Mean-field theory and entanglement in a compass model in a field on a star with three arms

Each site has a spin ½ with Pauli matrices X, Y, Z, and a string is a product of these. Is the lowest energy of a product of single-site states also a lower bound on the lowest eigenvalue E₀?
  (a) H = −3Y₁Y₂ − 3Z₁Z₃ − 3X₁X₄ − Z₁ − Z₂ − 2Z₃ − 2Z₄
  (b) H = −3X₁X₂ − 3Z₁Z₃ − 3Y₁Y₄ − 2X₁ − X₂ − X₃ − X₄
  (c) H = −3Y₁Y₂ − 3Z₁Z₃ − 3X₁X₄ − 2X₁ − X₂ − X₃ − X₄ − Z₁ − 2Z₂ − 2Z₃ − 2Z₄

Bounds are rounded outwards (lower ones down, upper ones up). Percentages come from the rounded numbers as printed.

(a) Such a product, with Bloch vectors (xᵢ, yᵢ, zᵢ), has the energy E = −3y₁y₂ − 3z₁z₃ − 3x₁x₄ − z₁ − z₂ − 2z₃ − 2z₄. Each vector has length at most 1, so with one Lagrange multiplier for each site,
  L = 5(x₁² + y₁² + z₁²) + 2(y₂² + z₂²) + 5z₃² + 2(x₄² + z₄²) ≤ 14,
and completing the squares gives
  2E + L + 77/16 = 2(z₄ − 1)² + (1/2)(−3x₁ + 2x₄)² + (1/2)x₁² + (1/2)(−3y₁ + 2y₂)² + (1/2)y₁² + (1/2)(2z₂ − 1)² + (1/5)(5z₁ − 3z₃ − 1)² + (1/80)(16z₃ − 13)².
So every product of single-site states, and every mixture of them, has E ≥ −(14 + 77/16)/2 = −301/32 ≥ −9.4063.

Now allow entanglement, and take these blocks side by side (unnormalized, with Z = 1 on ↑):
  4|↑↑↑⟩ + |↓↑↓⟩ − |↓↓↑⟩ on sites 1, 2 and 4, with ⟨Z₁⟩ = 7/9, ⟨Z₂⟩ = ⟨Z₄⟩ = 8/9, ⟨X₁X₄⟩ = ⟨Y₁Y₂⟩ = 4/9
  |↑⟩ on site 3, with ⟨Z₃⟩ = 1
A term's mean is the product of its parts' means in the blocks. This gives ⟨H⟩ = −3·(4/9) − 3·(7/9) − 3·(4/9) − 7/9 − 8/9 − 2 − 2·(8/9) = −94/9 ≤ −10.4444. That is 11% deeper than the bound on products. So mean-field theory gives no lower bound, and every ground state is entangled.

On any set of mutually anticommuting strings P, Σ⟨P⟩² ≤ 1, because the operator Σ⟨P⟩P has the mean Σ⟨P⟩² and squares to that same number. These inequalities can be added with weights. The weighted sets
  3 × {Y₁Y₂, Z₂}
  5 × {Z₃}
  9 × {Y₁Y₂, Z₁Z₃, X₁X₄}
  3 × {Y₁Y₂, X₁X₄, Z₁}
  5 × {X₁X₄, Z₄}
add up to 15⟨Y₁Y₂⟩² + 9⟨Z₁Z₃⟩² + 17⟨X₁X₄⟩² + 3⟨Z₁⟩² + 3⟨Z₂⟩² + 5⟨Z₃⟩² + 5⟨Z₄⟩² ≤ 25. By Cauchy–Schwarz, with each squared coupling divided by its coefficient in that sum,
  ⟨H⟩² ≤ 25·(9/15 + 9/9 + 9/17 + 1/3 + 1/3 + 4/5 + 4/5) = 5605/51,
so all states have ⟨H⟩ ≥ −10.4835.

Hence −10.4835 ≤ E₀ ≤ −10.4444, a gap of 0.37% of the trial energy's depth below the spectrum's mean (at 0). Numerically (uncertified) E₀ ≈ −10.4567, so the lower bound has 69% of the slack.

(b) Here E = −3x₁x₂ − 3z₁z₃ − 3y₁y₄ − 2x₁ − x₂ − x₃ − x₄. With
  L = 6(x₁² + y₁² + z₁²) + 4x₂² + 2(x₃² + z₃²) + 2(x₄² + y₄²) ≤ 14,
we have
  2E + L + 49/15 = (1/2)(2x₃ − 1)² + (1/2)(2x₄ − 1)² + (3/2)(2y₁ − y₄)² + (1/2)y₄² + (3/2)(2z₁ − z₃)² + (1/2)z₃² + (1/4)(−3x₁ + 4x₂ − 1)² + (1/60)(15x₁ − 11)².
So every product of single-site states has E ≥ −(14 + 49/15)/2 = −259/30 ≥ −8.6334.

Now allow entanglement, and start from the state with X₁ = X₂ = X₃ = X₄ = 1. With c = cos θ and s = sin θ, U = exp(iθG/2) has U†PU = cP + i·sPG if P anticommutes with G. Apply U in turn for
  G = Z₁Y₃, c₁ = 15/17, s₁ = 8/17
  G = Y₁Z₄, c₂ = 12/13, s₂ = −5/13
Only products of the fixed strings have nonzero means in the starting state, so ⟨X₁X₂⟩ = ⟨X₁⟩ = c₁c₂ = 180/221, ⟨Z₁Z₃⟩ = s₁c₂ = 96/221, ⟨Y₁Y₄⟩ = −s₂ = 5/13, ⟨X₂⟩ = 1, ⟨X₃⟩ = c₁ = 15/17, ⟨X₄⟩ = c₂ = 12/13. This gives ⟨H⟩ = −3·(180/221) − 3·(96/221) − 3·(5/13) − 2·(180/221) − 1 − 15/17 − 12/13 = −2063/221 ≤ −9.3348. That is 8.1% deeper than the bound on products, so the ground state is entangled.

The weighted sets
  2 × {X₂}
  2 × {Z₁Z₃, X₃}
  7 × {X₁X₂, Z₁Z₃, Y₁Y₄}
  5 × {Z₁Z₃, Y₁Y₄, X₁}
  2 × {Y₁Y₄, X₄}
add up to 7⟨X₁X₂⟩² + 14⟨Z₁Z₃⟩² + 14⟨Y₁Y₄⟩² + 5⟨X₁⟩² + 2⟨X₂⟩² + 2⟨X₃⟩² + 2⟨X₄⟩² ≤ 18. By Cauchy–Schwarz,
  ⟨H⟩² ≤ 18·(9/7 + 9/14 + 9/14 + 4/5 + 1/2 + 1/2 + 1/2) = 3069/35,
so all states have ⟨H⟩ ≥ −9.3641.

Hence −9.3641 ≤ E₀ ≤ −9.3348, a gap of 0.31% of the trial energy's depth below the spectrum's mean (at 0). Numerically E₀ ≈ −9.3485, so the lower bound has 53% of the slack.

(c) Here E = −3y₁y₂ − 3z₁z₃ − 3x₁x₄ − 2x₁ − x₂ − x₃ − x₄ − z₁ − 2z₂ − 2z₃ − 2z₄. With
  L = 7(x₁² + y₁² + z₁²) + 3(x₂² + y₂² + z₂²) + 5(x₃² + z₃²) + 4(x₄² + z₄²) ≤ 19,
we have
  2E + L + 47717/7410 = 3(−y₁ + y₂)² + 4y₁² + (2z₄ − 1)² + (1/3)(3x₂ − 1)² + (1/3)(3z₂ − 2)² + (1/5)(5x₃ − 1)² + (1/4)(−3x₁ + 4x₄ − 1)² + (1/76)(19x₁ − 11)² + (1/5)(−3z₁ + 5z₃ − 2)² + (1/130)(26z₁ − 11)².
So every product of single-site states has E ≥ −(19 + 47717/7410)/2 ≥ −12.7198.

Now allow entanglement, and take these blocks side by side:
  7|↑↑↑⟩ + 3|↑↑↓⟩ + 2|↑↓↑⟩ + |↑↓↓⟩ + 3|↓↑↑⟩ + 2|↓↑↓⟩ − |↓↓↑⟩ on sites 1, 2 and 4, with ⟨X₁⟩ = 50/77, ⟨Z₁⟩ = ⟨Z₄⟩ = 7/11, ⟨X₂⟩ = 4/11, ⟨Z₂⟩ = 65/77, ⟨X₄⟩ = 58/77, ⟨X₁X₄⟩ = 4/7, ⟨Y₁Y₂⟩ = 30/77
  7|↑⟩ + |↓⟩ on site 3, with ⟨X₃⟩ = 7/25, ⟨Z₃⟩ = 24/25
This gives ⟨H⟩ = −3·(30/77) − 3·(7/11)·(24/25) − 3·(4/7) − 2·(50/77) − 4/11 − 7/25 − 58/77 − 7/11 − 2·(65/77) − 2·(24/25) − 2·(7/11) ≤ −12.9288. That is 1.6% deeper than the bound on products, so the ground state is entangled.

The weighted sets
  2 × {Y₁Y₂, X₁, Z₁}
  3 × {Y₁Y₂, X₂, Z₂}
  3 × {X₃, Z₃}
  2 × {Y₁Y₂, Z₁Z₃, X₁}
  4 × {Y₁Y₂, Z₁Z₃, X₁X₄}
  2 × {X₄, Z₄}
  2 × {X₁X₄, Z₄}
add up to 11⟨Y₁Y₂⟩² + 6⟨Z₁Z₃⟩² + 6⟨X₁X₄⟩² + 4⟨X₁⟩² + 3⟨X₂⟩² + 3⟨X₃⟩² + 2⟨X₄⟩² + 2⟨Z₁⟩² + 3⟨Z₂⟩² + 3⟨Z₃⟩² + 4⟨Z₄⟩² ≤ 18. By Cauchy–Schwarz,
  ⟨H⟩² ≤ 18·(9/11 + 9/6 + 9/6 + 4/4 + 1/3 + 1/3 + 1/2 + 1/2 + 4/3 + 4/3 + 4/4) = 2010/11,
so all states have ⟨H⟩ ≥ −13.5177.

Hence −13.5177 ≤ E₀ ≤ −12.9288, a gap of 4.6% of the trial energy's depth below the spectrum's mean (at 0). Numerically E₀ ≈ −12.9928, so the lower bound has 89% of the slack.